Band bottom of a tetragonal array of quantum dots with space group P4₂

A particle in the infinite continuum has H = −∇²/(4π²) + V. The cell is spanned by perpendicular vectors of lengths 1, 1 and 1.5. With centres in fractional coordinates, V = −10 in balls of radius 0.23 centred at (0, 1/4, 1/4), (0, 3/4, 1/4), (1/4, 0, 3/4) and (3/4, 0, 3/4); V = −5 in balls of radius 0.16 centred at (1/4, 0.55, 0.55), (0.45, 1/4, 0.05), (0.55, 3/4, 0.05) and (3/4, 0.45, 0.55); and V = 0 elsewhere. Bound its least energy E₀.

Bounds are rounded outwards (lower ones down, upper ones up), and each term in a sum's upper bound is rounded up. Percentage widths come from the printed numbers.

The balls fill f = 4×(4π/3)×0.23³/1.5 ≈ 0.1359 and 4×(4π/3)×0.16³/1.5 ≈ 0.04575 of the cell. So ⟨V⟩ ≈ −1.5878, its variance is σ² ≈ 12.21, and −10 ≤ E₀ ≤ −1.58. Wave vectors are listed in the reciprocal basis, so exp(2πi G·r) is periodic for integers G = (h, j, l), and |G|² = h² + j² + (4/9)l². The ground state is periodic, and every wave but the constant has kinetic energy t = |G|² ≥ 4/9. Temple's bound fails, since 4/9 − 10 doesn't exceed ⟨V⟩. Capping all those t at 4/9 lowers H to 4/9 + V minus 4/9 times the projector on the constant. So E is a lower bound if 4/9 + V − E is positive, with harmonic mean at least 4/9. At E = −9.62 that mean is 1/(0.1359/(4/9 − 0.38) + 0.04575/(4/9 + 4.62) + 0.81835/(4/9 + 9.62)) ≈ 0.455.

The Fourier coefficients are V(G) = Σ V f F S, where F = 3(sin x − x cos x)/x³ at x = 2π|G| × radius, and S is the mean of exp(−2πi G·r) over the centres. Let w sum |V(G)|² over a set of equivalent G, so that by Parseval the w total σ². Among the first shells, it vanishes for (0, 0, 1), (1, 1, 0) and (1, 1, 2). Off the constant, H ≥ t − 10, so by the Schur complement any E below −86/9 with Σ w/(t − 10 − E) ≤ ⟨V⟩ − E is a lower bound. Try E = −9.56, with F and w calculated from unrounded values:

G | count | t | x | F | S | w | w/(t − 0.44) ≤
(1, 0, 0) | 4 | 1 | 1.45, 1.01 | 0.806, 0.903 | 0.5, −0.476 | 0.8087 | 1.445
(1, 0, 1) | 8 | 13/9 | 1.74, 1.21 | 0.729, 0.861 | −0.5i, −0.452 + 0.147i | 1.804 | 1.797
(0, 0, 2) | 2 | 16/9 | 1.93, 1.34 | 0.675, 0.831 | −1, 0.809 − 0.588i | 1.190 | 0.890
(1, 1, 1) | 8 | 22/9 | 2.26, 1.57 | 0.574, 0.774 | 0, −0.294 + 0.095i | 0.0239 | 0.012
(1, 0, 2) | 8 | 25/9 | 2.41, 1.68 | 0.528, 0.746 | −0.5, −0.385 + 0.280i | 1.459 | 0.625

The remaining 6.9244, or 57% of σ², has t ≥ 4 and adds at most 1.946. The total, 6.715, is under ⟨V⟩ − E ≥ 7.972, so E₀ ≥ −9.56, which beats −9.62.

Now keep all waves below t = Λ, and write [g] for a function's matrix in them. Schur's bound subtracts ([V²] − [V]²)/(Λ − 10 − E) from [V]. Capping the kinetic energy at Λ replaces [V] by [1/(Λ + V − E)]⁻¹ − Λ + E, since a positive g is at least [1/g]⁻¹. Either way, E is a lower bound if t plus that matrix has no eigenvalue below E.

waves | Λ | Ritz (upper) | Schur | capped | width/(⟨V⟩ − E₀) | time
1 | 4/9 | −1.58 | −10.88 | −9.62 | 149% | 3 ms
17 | 2 | −4.15 | −11.39 | −8.57 | 82% | 6 ms
45 | 4 | −5.31 | −10.29 | −7.82 | 47% | 10 ms
145 | 76/9 | −6.80 | −7.96 | −7.30 | 9.3% | 57 ms
375 | 16 | −6.92 | −7.23 | −7.13 | 3.9% | 0.6 s
1009 | 265/9 | −6.983 | −7.072 | −7.057 | 1.4% | 9.1 s

So −7.057 ≤ E₀ ≤ −6.983. The table's percentages take ⟨V⟩ − E₀ as 5.3952. From 145 waves on, the width falls about as Λ^−1.5. The Ritz state has kinetic energy 2.2, and 92% and 0.0020% of its weight in the two sets of balls, which fill 14% and 4.6%.

Second-order perturbation theory has Σw/t ≈ 0.809 + 1.249 + 0.669 + 0.010 + 0.525, plus at most 1.732. Its energy, in [−6.59, −4.84], is provably too high.

At other strengths:

V scaled by | ⟨V⟩ | capped, one wave | E₀ from 375 waves
−1 | 1.59 | 0.07 | [0.461, 0.492]
0.25 | −0.40 | −2.13 | [−0.854, −0.830]
1 | −1.59 | −9.62 | [−7.13, −6.92]
4 | −6.35 | −39.62 | [−36.54, −35.95]